Weighted clusters for the spin-1 bilinear-biquadratic model on the pendant-spin dice lattice, J = (1, 1, 1), b = 0.5

Spins 1 sit on the infinite dice lattice with one extra site hanging from every site. Its 2D cell has six sites (A, B1, B2, C1, C2, D), and B1(1,0) is B1 shifted by (1,0) cells. Each cell's nine bonds form three symmetry classes:
class 1, J₁ = 1: A–B1, A–B1(1,0), A–B1(0,1), A–B2, A–B2(−1,0), A–B2(0,−1) (making a connected net)
class 2, J₂ = 1: B1–C2, B2–C1 (to the pendant sites, making dimers)
class 3, J₃ = 1: A–D (to the pendant sites, making dimers)
H = Σ J [Sᵢ·Sⱼ + b (Sᵢ·Sⱼ)²] counts each bond once, with b = 0.5 and ħ = 1. Bound the ground-state energy per site, e.

Bounds are rounded outwards (lower ones down, upper ones up). Unless stated otherwise, gaps and percentages come from the printed numbers.

Let c₁, c₂, c₃ be the means of ⟨S·S⟩ over each class and q₁, q₂, q₃ those of ⟨(S·S)²⟩ over each class. Then e = c₁ + (1/3)c₂ + (1/6)c₃ + 0.5 q₁ + (1/6)q₂ + (1/12)q₃. One bond has S·S = −2, −1, 1 at total spin 0, 1, 2, with levels 0, −0.5, 1.5. Term by term, e ≥ −(3/2) × 0.5 = −0.7500.

Any state bounds e from above. These repeat a unit along the given cell vectors, perhaps with commuting or disjoint gates on top, so that interval arithmetic can evaluate them on the infinite lattice.
optimized unit | repeated by | e ≤
six unentangled spins | (1,0) (0,1) | 10⁻⁶
one 10-site and one 8-site cluster | (1,1) (1,−2) | −0.0904
one 10-site and one 8-site cluster joined by three 3-site gates | (1,0) (1,−3) | −0.1181

For Anderson's cluster bound, spread one cell's total couplings, 6 for c₁, 2 for c₂, 1 for c₃, 3 for q₁, 1 for q₂ and 0.5 for q₃, over the matching terms in a cluster, to make an operator W. Averaged over its symmetry copies, ⟨W⟩ = 6e in the ground state, so e ≥ λ/6 for its lowest eigenvalue λ. The weights can be tuned, and other terms added with weights that cancel over equivalent places, since neither changes that average. These are five of 15 clusters tried with tuned weights, each the best trade-off of bound and simplicity in its size range, except IV, picked as a weaker contrast:
I, a class-1 bond with three of its nine neighbours: A, B1, C2, D, B2
II, a class-1 bond with four of its nine neighbours: A, B1, C2, D, A(−1,0), A(0,−1)
III, B1 with its four neighbours and three further sites: B1, A, C2, A(−1,0), A(0,−1), B2(−1,0), B2(0,−1), D
IV, a class-1 square with four of its 14 neighbours: A, B1, A(−1,0), B2(−1,0), C2, C1(−1,0), D, D(−1,0)
V, a class-1 bond with eight of its nine neighbours: A, B1, C2, D, B2(−1,0), B2(0,−1), A(−1,0), A(0,−1), B1(1,0), B1(0,1)

The table has certified lower bounds on e, with the number of free weights in brackets. The gap is from a row's best bound to the best trial state's energy, relative to 1.1181, that state's depth below the infinite-temperature energy 1.
cluster | sites | bonds by class | equal weights | tuned weights | added pair terms | added four-site terms | gap | seconds
I | 5 | 2+1+1 | −0.4573 | −0.4566 (2) | −0.4481 (4) | −0.4481 (5) | 30% | <0.1
II | 6 | 3+1+1 | −0.2789 | −0.2709 (2) | −0.2629 (6) | −0.2625 (11) | 13% | 0.3
III | 8 | 7+1+1 | −0.2934 | −0.2318 (6) | −0.2281 (12) | −0.2268 (34) | 9.7% | 2
IV | 8 | 4+2+2 | −0.2928 | none free | none free | none free | 16% | 0.1
V | 10 | 9+1+1 | −0.2642 | −0.2049 (8) | −0.1911 (24) | not run | 6.5% | 28
On V, tuned weights close 41% of the gap from −0.2642 and added pair terms 9.4%. The 6 sites of II beat the 8 of IV by 0.0303.

Number the sites of V from 1 to 10. Each row's terms share its weight evenly.
for | terms | equal weight | mean in a ground state of that W | tuned weight
c₁ | 1–2 | 2/3 | −0.605 | 1.49
c₁ | 1–5, 1–6 | 4/3 | −1.060 | 1.39
c₁ | 1–9, 1–10 | 4/3 | −1.104 | 1.34
c₁ | 2–7, 2–8 | 4/3 | −0.786 | 1.6
c₁ | 5–7, 6–8 | 4/3 | −1.289 | 0.18
c₂ | 2–3 | 2 | −1.008 | 2
c₃ | 1–4 | 1 | −1.194 | 1
q₁ | 1–2 | 1/3 | 1.566 | 0.59
q₁ | 1–5, 1–6 | 2/3 | 1.984 | 0.77
q₁ | 1–9, 1–10 | 2/3 | 2.002 | 0.77
q₁ | 2–7, 2–8 | 2/3 | 1.536 | 0.68
q₁ | 5–7, 6–8 | 2/3 | 2.077 | 0.19
q₂ | 2–3 | 1 | 1.078 | 1
q₃ | 1–4 | 0.5 | 2.027 | 0.5
Equal weights let c₁ be −1.289 on 5–7 but −0.605 on the equivalent 1–2. Tuning gives these two terms the weights 0.090 and 1.5, and both means become −1.062 in a mixture of the tuned W's lowest states. For total Sᶻ = 0, 1, 2, 3, 4, W's lowest levels are −1.2294, −1.2294, −1.2294, −1.2289, −1.1560, and no other sector goes below the least of them. With these rounded weights, interval Cholesky factorization proves W ≥ −1.2294, so e ≥ −0.2049.

That optimum still tells apart operators that the lattice makes equivalent. Added terms equalize the sets (a), (b) and (c) in turn, each the best of up to four tried, using five of the 16 further free weights.
set | added terms | mean just before its turn | weight
(a) | S·S on 2–9, 2–10 | 0.765 | −0.1812
(a) | S·S on 5–6 | 0.968 | 0.0925
(a) | S·S on 9–10 | 0.985 | 0.0887
(b) | S·S on 2–4 | 0.746 | −0.2186
(b) | S·S on 4–5, 4–6 | 0.907 | 0.0494
(b) | S·S on 4–9, 4–10 | 0.907 | 0.1692
(c) | S·S on 1–7, 1–8 | 0.926 | −0.1532
(c) | S·S on 7–8 | 0.967 | 0.1532
The 14 earlier weights are now 1.5437, 1.5079, 1.4177, 1.3707, 0.16, 2, 1, 0.7295, 0.7551, 0.714, 0.6587, 0.1427, 1, 0.5. With this rounding, W ≥ −1.1643, so e ≥ −0.1941, a gain of 0.0108. With unrounded weights, the three steps bring 55%, 37% and 8% of the gain. The table's −0.1911 comes from a separate certificate, with all 24 free weights tuned to seven decimals.

The best lower bound is the table's entry for V with added pair terms, whose certificate isn't printed. So −0.1911 ≤ e ≤ −0.1181, which is 0.1181 to 0.1911 below the unentangled state's 0.
uncertified mean | optimum of cluster V | best trial state | difference × coefficient in e
c₁ | −0.9853 | −1.0064 | −0.0211
c₂ | −1.1070 | −1.2809 | −0.0580
c₃ | −1.1409 | −1.1676 | −0.0045
q₁ | 1.8569 | 1.9621 | 0.0526
q₂ | 1.5457 | 2.1340 | 0.0981
q₃ | 2.0078 | 2.0772 | 0.0058
The last column adds up to 0.0729, which differs from cluster V's gap of 0.0730 owing to rounding.

Retuning cluster III, without added terms, at other values of b gives these bounds, beside some of its uncertified means:
b | e ≥ | q₁ | q₂ | q₃
−0.1 | −2.2313 | 2.24 | 2.49 | 2.48
0.1 | −1.5419 | 2.21 | 2.39 | 2.40
0.3 | −0.8717 | 2.15 | 2.25 | 2.29
0.7 | 0.1764 | 1.32 | 1.04 | 1.08
0.9 | 0.5320 | 1.20 | 1.03 | 1.05
1.3 | 1.1911 | 1.09 | 1.01 | 1.02
Used as a trial state at another b, the original ground state has energy e + (q₁ + (1/3)q₂ + (1/6)q₃)(b − 0.5), which can't be below that row's bound. Since e ≤ −0.1181, b = 1.3 gives q₁ + (1/3)q₂ + (1/6)q₃ ≥ (1.1911 + 0.1181)/0.8 ≥ 1.636 and b = −0.1 gives q₁ + (1/3)q₂ + (1/6)q₃ ≤ (−2.2313 + 0.1181)/(−0.6) ≤ 3.522.